Anticommutation bounds for Ising bonds with mixed axes in a field on a polyhedron of 12 triangles and 3 quadrilaterals

With Pauli matrices X, Y, Z on 11 sites, H is the sum of
−XᵢXⱼ on i–j = 7–10, 9–10
−2ZᵢZⱼ on i–j = 2–7, 2–9, 6–7, 7–8, 8–9, 8–10, 9–11
−2YᵢYⱼ on i–j = 1–2, 1–4, 1–6, 2–3, 2–4, 3–4, 3–11, 4–5, 4–6, 4–11, 5–6, 5–11, 6–10, 7–9, 10–11
−2Zᵢ on every site
Bound its lowest eigenvalue E₀.

Bounds, including those on the stars' eigenvalues, are rounded outwards (lower ones down, upper ones up). Percentages come from the printed bounds.

The 35 terms alone give E₀ ≥ −2×1 − 33×2 = −68. If strings P anticommute in pairs, (Σ cP)² = Σ c². Split H into such groups, and add up their minima:
  −X₇X₁₀ − 2Y₇Y₉ − 2Z₇ ≥ −3
  −X₉X₁₀ − 2Y₆Y₁₀ − 2Z₁₀ ≥ −3
  −2Z₂Z₇ − 2Y₁Y₂ ≥ −√8
  −2Z₂Z₉ − 2Y₂Y₃ ≥ −√8
  −2Z₆Z₇ − 2Y₅Y₆ ≥ −√8
  −2Z₈Z₁₀ − 2Y₁₀Y₁₁ ≥ −√8
  −2Z₉Z₁₁ − 2Y₄Y₁₁ ≥ −√8
  −2Y₁Y₄ − 2Z₄ ≥ −√8
  −2Y₁Y₆ − 2Z₁ ≥ −√8
  −2Y₂Y₄ − 2Z₂ ≥ −√8
  −2Y₃Y₄ − 2Z₃ ≥ −√8
  −2Y₄Y₅ − 2Z₅ ≥ −√8
  −2Y₄Y₆ − 2Z₆ ≥ −√8
  −2Y₅Y₁₁ − 2Z₁₁ ≥ −√8
  the 5 terms left, one by one, ≥ −10
So E₀ ≥ −2×3 − 12×√8 − 5×2 ≥ −49.942.

Halving some terms between two groups does better:
  −0.5X₇X₁₀ − 2Z₇Z₈ − Y₇Y₉ ≥ −√5.25
  −0.5X₇X₁₀ − 2Y₆Y₁₀ − 2Z₁₀ ≥ −√8.25
  −0.5X₉X₁₀ − 2Z₈Z₁₀ − 2Y₁₀Y₁₁ ≥ −√8.25
  −0.5X₉X₁₀ − Y₇Y₉ − 2Z₉ ≥ −√5.25
  −2Z₂Z₇ − 2Y₁Y₂ ≥ −√8
  −2Z₂Z₉ − 2Y₂Y₃ ≥ −√8
  −2Z₆Z₇ − 2Y₁Y₆ ≥ −√8
  −2Z₈Z₉ ≥ −2
  −2Z₉Z₁₁ − 2Y₄Y₁₁ ≥ −√8
  −2Y₁Y₄ − 2Z₁ ≥ −√8
  −2Y₂Y₄ − 2Z₂ ≥ −√8
  −2Y₃Y₄ − Z₃ ≥ −√5
  −2Y₃Y₁₁ − Z₃ ≥ −√5
  −2Y₄Y₅ − 2Z₅ ≥ −√8
  −2Y₄Y₆ − 2Z₄ ≥ −√8
  −2Y₅Y₆ − 2Z₆ ≥ −√8
  −2Y₅Y₁₁ − 2Z₁₁ ≥ −√8
  −2Z₇ ≥ −2
  −2Z₈ ≥ −2
So E₀ ≥ −2×√5.25 − 2×√8.25 − 10×√8 − 3×2 − 2×√5 ≥ −49.084.

Or split H into stars, each with the field on a site and half of each of its bonds. Their lowest eigenvalues are at least −3.606 for {1,3,5}, −5.001 for {2,6,11}, −6.325 for {4}, −5.124 for {7,9}, −5 for {8} and −3.742 for {10}, so E₀ ≥ −51.136.

From above, take a stabilizer state with Z₂ = Z₇ = Z₈ = Z₉ = Z₁₀ = Y₁Y₄ = Y₁Y₆ = Y₃Y₄ = Y₃Y₁₁ = Y₄Y₅ = +1. Then Z₂Z₇ = Z₂·Z₇ = +1, Z₂Z₉ = Z₂·Z₉ = +1, Z₇Z₈ = Z₇·Z₈ = +1, Z₈Z₉ = Z₈·Z₉ = +1, Z₈Z₁₀ = Z₈·Z₁₀ = +1, Y₄Y₆ = Y₁Y₄·Y₁Y₆ = +1, Y₄Y₁₁ = Y₃Y₄·Y₃Y₁₁ = +1, Y₅Y₆ = Y₁Y₄·Y₁Y₆·Y₄Y₅ = +1 and Y₅Y₁₁ = Y₃Y₄·Y₃Y₁₁·Y₄Y₅ = +1. The other 16 terms average 0, as each anticommutes with one of these (X₇X₁₀ with Z₇, X₉X₁₀ with Z₉, Z₆Z₇ with Y₁Y₆, Z₉Z₁₁ with Y₃Y₁₁, Y₁Y₂ with Z₂, Y₂Y₃ with Z₂, Y₂Y₄ with Z₂, Y₆Y₁₀ with Z₁₀, …). So E₀ ≤ −19×2 = −38.

A Lanczos vector on 2048 states certifies E₀ ≤ −45.87843. Relative to that upper bound, the groups are 7.0% off, the stars 11% and the stabilizer state 17%. A moment bound minimizes ⟨H⟩ requiring only ⟨O†O⟩ ≥ 0, for O in the span of 1 and:
  the 33 single Paulis (96 moments after symmetry): E₀ ≥ −50.238, 9.5% off
  the 35 terms, knowing only which anticommute (Lovász): E₀ ≥ −48.615, 6.0% off
  the terms, with their true products (269 moments): E₀ ≥ −47.420, 3.4% off
  + all strings on a site or bond (2057 moments, 4 s): E₀ ≥ −45.920, 0.091% off
  + products of touching terms (2783 moments, 9 s): E₀ ≥ −45.900, 0.047% off

Uncertified means of each type of term:
term | Lovász | last relaxation | a ground state
XX | 0.142 | 0.079 | 0.078
ZZ | 0.766 | 0.744 | 0.745
YY | 0.699 | 0.714 | 0.714
Z | 0.756 | 0.632 | 0.631